Bounds on the charge gap of [3]dendralene in the Pariser–Parr–Pople model

The molecule is C₆H₈, with the SMILES C=CC(=C)C=C. Its six carbons, numbered in that order, have one π orbital each, and the five bonds are 1–2–3–4, 5–6 and 3–5. The Hamiltonian is H = −Σ tᵢⱼhᵢⱼ + U Σ nᵢ↑nᵢ↓ + Σ Vᵢⱼ(nᵢ − 1)(nⱼ − 1), where hᵢⱼ = Σσ (c†ᵢσ cⱼσ + h.c.) hops along a bond. The hopping tᵢⱼ is 2.2 eV on 2–3 and 3–5, and 2.6 eV on the other bonds, with U = 8 eV. The geometry is idealized as flat, with bonds of 1.4 Å and 120° angles; 1–2–3–5 and 2–3–5–6 are trans. The last sum has each pair of atoms once. At r Å apart, Vᵢⱼ is the screened form U/(2√(1 + 0.6117r²)) rounded to 0.01 eV, which at the shortest distances gives 2.70 eV at 1.40 Å, 1.87 eV at 2.42 Å and 1.66 eV at 2.80 Å.

E(N) is the lowest energy of this finite lattice model with N π electrons and any spin. We bound Δ = E(7) + E(5) − 2E(6), the model's ionization energy less its electron affinity.

Bounds are rounded outwards (lower ones down, upper ones up). Differences and percentages come from the printed numbers.

The Hückel levels are ±4.5855, ±2.6000 and ±1.4742 eV, so six free electrons close a shell below a gap of 2.9484 eV. Atom by atom, the frontier orbitals are (0.43, 0.25, −0.35, −0.62, 0.25, 0.43) at −1.4742 eV and (0.43, −0.25, −0.35, 0.62, −0.25, 0.43) at 1.4742 eV. The interaction alone is least for occupations such as 111110, 111111 and 211111, with 5, 6 and 7 electrons. The graph is bipartite, so particle–hole symmetry gives E(7) = E(5) + 8 eV.

energy | N = 5 | N = 6 | N = 7 | second difference
free electrons | −15.8452 | −17.3194 | −15.8452 | 2.9484
least interaction energy | 0 | 0 | 8 | 8
best determinant found (upper bounds) | −10.779 | −9.376 | −2.779 | 5.194
Lanczos vector (upper bounds) | −11.784 | −10.934 | −3.784 | 6.300

The Lanczos vectors have spins 1/2, 0 and 1/2. To prove Δ > 0, lower bounds on E(5) and E(7) must add up to more than 2×(−10.934) = −21.868 eV. For each N we minimize ⟨H⟩ over moments for which ⟨A†B⟩ is a positive semidefinite matrix and ⟨A†(Σnᵢ − N)⟩ = 0, averaging over the symmetry (1↔6, 2↔5), and verify the dual solution in interval arithmetic. For N = 5 and 7 every multiplet has a member with total Sᶻ = ½, so that is fixed too. Rung 0 draws A and B from 1, cᵢσ, nᵢ, nᵢ↑nᵢ↓, cᵢ↑cᵢ↓ and the spins Sᵢ, and each later rung adds a family, all together with adjoints, spin-rotated images and i ↔ j.

rung | added | most moments | seconds | E(5) ≥ | E(6) ≥ | E(7) ≥ | Δ ≥ | Δ ≤
0 | – | 123 | 0.3 | −16.216 | −17.320 | −8.216 | −2.564 | 19.072
1 | nᵢ↓cᵢ↑ on the 6 atoms | 173 | 0.4 | −13.094 | −11.716 | −5.094 | 3.680 | 7.864
2 | c†c and cc on all 15 pairs (the D, Q and G conditions) | 623 | 4.4 | −11.881 | −11.004 | −3.881 | 6.106 | 6.440
3 | Sᶻᵢcⱼ↑ + S⁻ᵢcⱼ↓ on the 5 bonds | 701 | 5.4 | −11.872 | −10.988 | −3.872 | 6.124 | 6.408
4 | nᵢcⱼ↑ on the 5 bonds | 834 | 5.5 | −11.840 | −10.972 | −3.840 | 6.188 | 6.376
5 | c†ⱼ↓cᵢ↑cᵢ↓ on the 5 bonds | 1002 | 7.3 | −11.815 | −10.953 | −3.815 | 6.238 | 6.338
6 | Sᶻᵢcₖ↑ + S⁻ᵢcₖ↓ on the 5 pairs i, k two bonds apart | 1219 | 12 | −11.803 | −10.947 | −3.803 | 6.262 | 6.326
7 | the spin-½ parts of c†cc, one factor per atom, on the 5 connected triples | 1846 | 39 | −11.790 | −10.938 | −3.790 | 6.288 | 6.308

Rung 1 is the first to prove Δ > 0. By the last, six electrons are favoured over both 5 and 7 for every chemical potential between −10.934 + 11.790 = 0.856 and −3.790 + 10.934 = 7.144 eV. From rung 1 on, the interaction provably widens the free gap of 2.9484 eV. Rung 2 shows that the determinants' 5.194 eV is too low. The last brackets on the three energies are 0.006, 0.004 and 0.006 eV wide, which makes that on Δ 0.020 eV wide, or 0.32% of the trial states' |Δ|.

Rung 7 gives these bounds when it is told less about the sector.

rung 7 with | E(5) ≥ | E(6) ≥ | E(7) ≥ | Δ ≥ | Δ ≤
no condition on Sᶻ | −11.805 | −10.938 | −3.805 | 6.258 | 6.308
only ⟨Σnᵢ⟩ = N | −11.809 | −10.939 | −3.809 | 6.250 | 6.310

These are some of the last rung's uncertified moments, with the symmetry-averaged trial states' in brackets.

moment | N = 5 | N = 6 | N = 7
⟨n₁⟩ | 0.818 (0.818) | 1.000 (1.000) | 1.182 (1.182)
⟨n₂⟩ | 0.913 (0.914) | 1.000 (1.000) | 1.087 (1.086)
⟨n₃⟩ | 0.800 (0.799) | 1.000 (1.000) | 1.200 (1.201)
⟨n₄⟩ | 0.737 (0.737) | 1.000 (1.000) | 1.263 (1.263)
Σ⟨nᵢ↑nᵢ↓⟩ | 0.581 (0.582) | 0.889 (0.890) | 1.581 (1.582)